Frustrating spins 2 on a 6-site fragment of the face-centred cubic lattice

All 6 sites have spin s = 2. H = Σ J Sᵢ·Sⱼ over 10 bonds:
J = 3 on 1–5, 2–5
J = 1 on 3–6, 4–5, 4–6
J = x on 1–2, 1–3, 1–4, 2–4, 3–4
As x rises from 0, bound the first point x* at which the ground state's total spin changes.

Bounds are rounded outwards (lower ones down, upper ones up), and the intercepts and slopes of the states' lines are rounded up. Percentages come from the printed bounds.

Write H = A + xB. For x ≤ 0, Lieb–Mattis applies to the sublattices {1,2,3,4} and {5,6}, of spins 4×2 = 8 and 2×2 = 4, so S = 4. Let E be the lowest energy with S = 4, and F that of the other 12 sectors. Certified diagonalization (<0.1 s) gives, at x = 0:
S | multiplets | energy ≥ | slope ⟨B⟩ ≤
0 | 65 | −37.279 | −2.441
1 | 180 | −38.865 | 2.593
2 | 260 | −40.477 | 7.380
3 | 295 | −41.844 | 12.580
4 | 285 | −43.057 | 18.509
5 | 240 | −40.050 | 18.320
6 | 180 | −36.142 | 18.452
7 | 120 | −31.286 | 18.798
The 5 sectors left out have energy ≥ −25.447.

Split B into solvable pieces, with S(…) summing spins:
  0.5 S(1,3,4)² ≥ 0
  S₂·S(1,4) ≥ −2×(4 + 1) = −10
Subtract the squares' s(s+1) terms, 1.5×6 = 9. So B ≥ −10 − 9 = −19. By Weyl, F ≥ −41.844 − 19x while E's state at x = 0 gives E ≤ −43.056 + 18.509x, so x* ≥ 1.212/37.509 ≥ 0.0323.

E and F are concave, so they lie above their chords and below their states' lines ⟨A⟩ + x⟨B⟩. The spin holds while one of E's lines is under F's chords, and has changed once one of F's lines is under E's chords. A coarse scan first finds the spin changed at x = 0.5, so start there.
x = 0.5: E ≥ −34.795 with line −40.679 + 11.77x, and F ≥ −39.018 (S = 0) with line −36.856 − 4.323x.
  −43.056 + 18.509x minus F's chord is −1.212 at 0 and 5.2165 at 0.5, so x* ≥ 0.5×1.212/6.4285 ≥ 0.094.
  −36.856 − 4.323x minus E's chord is 6.201 at 0 and −4.2225 at 0.5, so x* ≤ 0.5×6.201/10.4235 ≤ 0.30.
x = 0.2: E ≥ −39.431 with line −42.954 + 17.623x, and F ≥ −39.463 (S = 3) with line −41.676 + 11.074x.
  −42.954 + 17.623x minus F's chord is −1.11 at 0 and 0.0336 at 0.2, so x* ≥ 0.2×1.11/1.1436 ≥ 0.1941.
  −41.676 + 11.074x minus E's chord is 1.381 at 0 and −0.0302 at 0.2, so x* ≤ 0.2×1.381/1.4112 ≤ 0.1958.
x = 0.195: E ≥ −39.5183 with line −42.9614 + 17.6576x, and F ≥ −39.5178 (S = 3) with line −41.6869 + 11.1238x.
  [0, 0.195] is safe: at worst, at 0.195, −39.5181 < −39.5178.
  −42.9614 + 17.6576x minus F's chord is −0.000368 at 0.195 and 0.03312 at 0.2, so x* ≥ 0.195 + 0.005×0.000368/0.033488 ≥ 0.1950.
  −41.6869 + 11.1238x minus E's chord is 0.000541 at 0.195 and −0.03114 at 0.2, so x* ≤ 0.195 + 0.005×0.000541/0.031681 ≤ 0.1951.

So 0.1950 ≤ x* ≤ 0.1951. The width is 0.051% of the lower end, and Weyl's bound reached 17% of that end. To first order in x, S = 3 would cross at (−41.844 + 43.057)/(18.509 − 12.58) ≈ 0.205. Classical spins start to cant near 0.184. Further diagonalization finds a ground state with S = 3 at x = 0.196; S = 0 at x = 0.5 and 1; S = 1 at x = 1.5, 2 and 3; S = 0 at x = 5 and 10.